Magnetization curves of an Ising model on the ABC-stacked kagome lattice, with J₁, J₂ and J₃

The infinite ABC-stacked kagome lattice has sites (3,0,0), (1,1,0), (0,1,1), repeated with periods (2,0,1), (0,2,−1) and (−2,2,1), with metric R² = x² + xy + y² + 4z². Each site has a spin σ = ±1, and H = Σ J σᵢσⱼ, counting each pair once, with couplings labelled by symmetry class.

class | R² | example | pairs per site
1 | 3 | (3,0,0) to (1,1,0) | 2
2 | 5 | (1,1,0) to (0,1,1) | 2
3 | 8 | (−2,1,0) to (0,1,1) | 2

Bound the least energy per site E₀ at each magnetization M from 0 to 1, for (J₁, J₂, J₃) = (10, −6, 3), (20, 7, 8) and (6, 4, 1).

With spatial averages M = ⟨σ⟩ and C = ⟨σᵢσⱼ⟩, the energy per site is E = 2J₁C₁ + 2J₂C₂ + 2J₃C₃. An inequality that holds in every state of a small cluster can be averaged over all the cluster's symmetry images. That makes it a linear constraint on these moments in any configuration, periodic or not. Below, a, b, c, … are the values on a cluster's sites, in order, and brackets give the classes of their pairs. Coexisting domains of two structures attain the chord between their points (M, E). Kanamori's method proves a chord to be E₀ by writing E minus the chord as a sum of nonnegative terms.

For (10, −6, 3), E = 20C₁ − 12C₂ + 6C₃. A search of periodic cells suggests these structures, with moments (M, C₁, C₂, C₃):
I: σ = −1 only where y + z ≡ 0 mod 2 (6-site cell); (0, −1/3, 1/3, −1); E = −50/3
II: σ = −1 only at (0,1,1), (1,0,2), with periods (2,2,0), (−2,4,0), (0,2,2) (6-site cell); (1/3, −1/3, 1/3, −1/3); E = −38/3
III: σ = +1 everywhere; (1, 1, 1, 1); E = 14

On the pair a (−2,1,0), b (0,1,1) [in class 3], L₁ = ⟨(1−a)(1−b)⟩ = 1 − 2M + C₃ ≥ 0.
On the triangle a (1,1,0), b (0,1,1), c (1,2,1) [bc in class 1; ab, ac in 2], ⟨(b+c−a)²⟩ = 3 + 2C₁ − 4C₂ ≥ 1, as the sum is odd, so L₂ = 1 + C₁ − 2C₂ ≥ 0.
On (2,−1,0), (3,0,0), (1,1,0) [all pairs in class 1], (a+b+c)² ≥ 1 gives L₃ = 1 + 3C₁ ≥ 0.
Chord I–II is exact, as E − (12M − 50/3) = 6L₁ + 6L₂ + (14/3)L₃ ≥ 0.
On (3,0,0), (1,1,0) [in class 1], L₄ = ⟨(1−a)(1−b)⟩ = 1 − 2M + C₁ ≥ 0.
Chord II–III is exact, as E − (40M − 26) = 6L₁ + 6L₂ + 14L₄ ≥ 0.

So in a field, with energy E − hM, M = 0 for 0 < h < 12, M = 1/3 for 12 < h < 40 and M = 1 for h > 40. A linear program at fixed M also bounds E₀, starting from the range that the one-site moment leaves each term alone (Fréchet's inequalities). The table gives its bound at the M of I and II as larger clusters are admitted, and the worst gap there, relative to the 50/3 by which I beats a random arrangement with the same M, which has E = 0.

M | 0 | 1/3 | gap
each term alone (Fréchet) | −38 | −62/3 | 128%
plus L on ≤ 3 sites | −50/3 | −38/3 | 0

For (20, 7, 8), E = 40C₁ + 14C₂ + 16C₃. The candidates are:
I: M = 0, E = −74/3
II: M = 1/3, E = −14
IV: σ = −1 only at (1,−2,0), (1,1,0), (3,−2,1), (−1,3,1), (2,3,1), (2,1,2), with periods (4,0,2), (0,4,−2), (−4,4,2) (24-site cell); (1/2, 0, 0, 0); E = 0
III: M = 1, E = 70

On the rectangle a (2,−1,0), b (1,1,0), c (1,−1,1), d (0,1,1) [ab, cd in 1; ac, bd in 2; ad, bc in 3], ⟨(a+b+c+d−1)²⟩ = 5 − 8M + 4C₁ + 4C₂ + 4C₃ ≥ 1, so L₅ = 1 − 2M + C₁ + C₂ + C₃ ≥ 0.
Chord I–II is exact, as E − (32M − 74/3) = L₂ + (23/3)L₃ + 16L₅ ≥ 0.
Chord II–IV is exact, as E − (84M − 42) = 2L₁ + 26L₄ + 14L₅ ≥ 0.
On (1,1,0), (0,1,1) [in class 2], L₆ = ⟨(1−a)(1−b)⟩ = 1 − 2M + C₂ ≥ 0.
Chord IV–III is exact, as E − (140M − 70) = 16L₁ + 40L₄ + 14L₆ ≥ 0.
So M = 0 for 0 < h < 32, M = 1/3 for 32 < h < 84, M = 1/2 for 84 < h < 140 and M = 1 for h > 140. At M = 0 the linear program's bound, with Fréchet's inequalities always kept, drops from −74/3 to −40 without L₃ and −130/3 without L₅. No other single L matters there.

For (6, 4, 1), E = 12C₁ + 8C₂ + 2C₃. The candidates are:
V: σ = −1 only at (1,1,0), (−1,0,1), (0,1,1), (3,1,1), (1,0,2), (0,1,4), with periods (4,−2,0), (0,2,2), (2,4,−1) (12-site cell); (0, −1/3, −1/3, −1/3); E = −22/3
VI: σ = −1 only where x + 2z ≡ 1 mod 4 (6-site cell); (1/3, −1/3, −1/3, 1/3); E = −6
IV: M = 1/2, E = 0
III: M = 1, E = 22

On the sites of L₂, (a+b+c)² ≥ 1 gives L₇ = 1 + C₁ + 2C₂ ≥ 0.
Chord V–VI is exact, as E − (4M − 22/3) = (7/3)L₃ + 2L₅ + 3L₇ ≥ 0.
Chord VI–IV is exact, as E − (36M − 18) = 10L₄ + 2L₅ + 6L₆ ≥ 0.
Chord IV–III is exact, as E − (44M − 22) = 2L₁ + 12L₄ + 8L₆ ≥ 0.
So M = 0 for 0 < h < 4, M = 1/3 for 4 < h < 36, M = 1/2 for 36 < h < 44 and M = 1 for h > 44. At M = 1/3 the linear program's bound drops from −6 to −22/3 without L₅. No other single L matters there.

The searches whose results were kept took 0.02 s, with candidate clusters and inequalities already listed.